Classical spins with Dzyaloshinskii–Moriya terms on the lattice of corner-sharing octahedra, with J₁ and D₁

The infinite lattice of corner-sharing octahedra consists of the integer points (x, y, z) with exactly one odd coordinate, with metric R² = x² + y² + z². Each site has a classical unit vector S in three dimensions, and each pair of class 1 has the energy J₁ S·S′ + D₁ n·(S×S′). For the separation (x, y, z) from S to S′, n is the shortest integer vector along it.

class | R² | example | pairs per site
1 | 2 | (1,0,0) to (0,1,0) | 4

Bound the ground-state energy per site, E₀, for (J₁, D₁) = (−1, 1), (4, −5), (−4, 1) and (2, 1).

Decimal bounds are rounded outwards (lower ones down, upper ones up). Gaps come from the printed bounds.

The Luttinger–Tisza method relaxes |S| = 1 on every site to ⟨|S|²⟩ = 1 on average. The energy is then a quadratic form in Fourier modes, so E₀ ≥ min λ(k), where λ is the lowest eigenvalue of Λ = ½ Σ M e^(ik·r), summed over the separations r from one sublattice to another, with M the matrix of a bond S·MS′. Here k·r = ux + vy + wz, and the sublattices are those of (0,0,1), (0,1,0) and (1,0,0). The nonzero upper entries are
Λ(1x,2x) = Λ(1y,2y) = Λ(1z,2z) = 2J₁ cos v cos w
Λ(1x,2y) = 2D₁ i cos v sin w
Λ(1x,2z) = −2D₁ i sin v cos w
Λ(1x,3x) = Λ(1y,3y) = Λ(1z,3z) = 2J₁ cos u cos w
Λ(1x,3y) = 2D₁ i cos u sin w
Λ(1y,2x) = −2D₁ i cos v sin w
Λ(1y,3x) = −2D₁ i cos u sin w
Λ(1y,3z) = 2D₁ i sin u cos w
Λ(1z,2x) = 2D₁ i sin v cos w
Λ(1z,3y) = −2D₁ i sin u cos w
Λ(2x,3x) = Λ(2y,3y) = Λ(2z,3z) = 2J₁ cos u cos v
Λ(2x,3z) = −2D₁ i cos u sin v
Λ(2y,3z) = 2D₁ i sin u cos v
Λ(2z,3x) = 2D₁ i cos u sin v
Λ(2z,3y) = −2D₁ i sin u cos v

Symmetric points of the zone, with some exact eigenvalues, are:
k₁ = (0°, 0°, 0°): −2J₁ (×6), 4J₁ (×3)
k₂ = (90°, 0°, 0°): −2J₁ (×3), 0, 2J₁, and four more
k₃ = (90°, 90°, 0°): −2D₁ (×2), 0 (×3), 2D₁ (×2), and two more
k₄ = (90°, 90°, 90°): 0 (×9)

For (−1, 1), the largest singular value of M is √3 in class 1, so term by term E₀ ≥ −4·√3 ≥ −6.93.
In floating point, λ = −4, −4, −2.8284, 0 at the symmetric points. The least found is −5.1231, at k = (45°, 0°, 0°). A grid of N steps along each reciprocal period misses at most B(2π/N)²/8, where B sums bounds on Λ's second derivatives in those phases. With B = 15/2, the grids N = 8, 64, 8192 (refined only where needed, in interval arithmetic) each have the least λ = −5.1231, and so prove E₀ ≥ −5.71, −5.1322, −5.1232, in 20 s. The eigenvector there would need |S|² = (0.93, 0.93, 1.14) on the sublattices.
Coplanar spins at azimuth k·r + φ on the site at r (one φ for each sublattice), with k = (0°, 0°, −45°), φ = (0°, 0°, 0°), all at polar angle 90° (as whenever none is given), turning right-handedly about (0,0,1) and averaged over a common phase, have energies per site, coupling by coupling, of (−3.21895, −1.88562) and E ≤ −5.1045. So −5.1232 ≤ E₀ ≤ −5.1045. Relative to the size of the upper bound, the gaps were 36% (terms) and 0.37% (Luttinger–Tisza).

For (4, −5), the largest singular value of M is √66 in class 1, so term by term E₀ ≥ −4·√66 ≥ −32.50.
Here λ = −8, −10.6969, −14.1421, 0 at the symmetric points. The least found is −14.5472, at k = (51.3°, 0°, 0°). With B = 69/2, the grids N = 8, 64, 8192 have the least λ = −14.4391, −14.5459, −14.5472, and so prove E₀ ≥ −17.1, −14.588, −14.5473, in 10 s. The eigenvector there would need |S|² = (0.59, 0.59, 1.82) on the sublattices.
Noncoplanar spins, optimized in the 12-site cell with periods (2,2,2), (2,−2,2), (−2,2,2) (directions not listed), have energies (0, −14.1421) and E ≤ −14.1421. So −14.5473 ≤ E₀ ≤ −14.1421. The gaps were 130% (terms) and 2.9% (Luttinger–Tisza).

For (−4, 1), the largest singular value of M is √18 in class 1, so term by term E₀ ≥ −4·√18 ≥ −16.98.
Here λ = −16, −8.8990, −2.8284, 0 at the symmetric points. The least found is −16.3288, at k = (14°, 0°, 0°). With B = 33/2, the grids N = 8, 64, 256 have the least λ = −16.2088, −16.3288, −16.3288, and so prove E₀ ≥ −17.5, −16.349, −16.3301, in 6 s.
Parallel spins along (−1,0,0) have energies (−16, 0) and E = −16. Coplanar spins with k = (0°, 0°, −14°), φ = (0°, 0°, 0°), turning right-handedly about (0,0,1) and averaged over a common phase, have energies (−15.68315, −0.64513) and E ≤ −16.3282. So −16.3301 ≤ E₀ ≤ −16.3282. The gaps were 4.0% (terms) and 0.012% (Luttinger–Tisza, mostly from the grid).

For (2, 1), the largest singular value of M is √6 in class 1, so term by term E₀ ≥ −4·√6 ≥ −9.80.
Here λ = −4, −4, −2.8284, 0 at the symmetric points. The least found is −4.7412, at k = (21.6°, 21.6°, 21.6°). With B = 21/2, the grids N = 8, 64, 8192 have the least λ = −4.7400, −4.7400, −4.7412, and so prove E₀ ≥ −5.55, −4.753, −4.7413, in 7 s. The eigenvector there is elliptical, with axis ratio 0.72 on the first sublattice.
Coplanar spins with k = (0°, 0°, 26.6°), φ = (0°, −124°, 124°), turning right-handedly about (0,0,1) and averaged over a common phase, have energies (−3.6656, −0.6677) and E ≤ −4.3333. So −4.7413 ≤ E₀ ≤ −4.3333. The gaps were 126% (terms) and 9.4% (Luttinger–Tisza).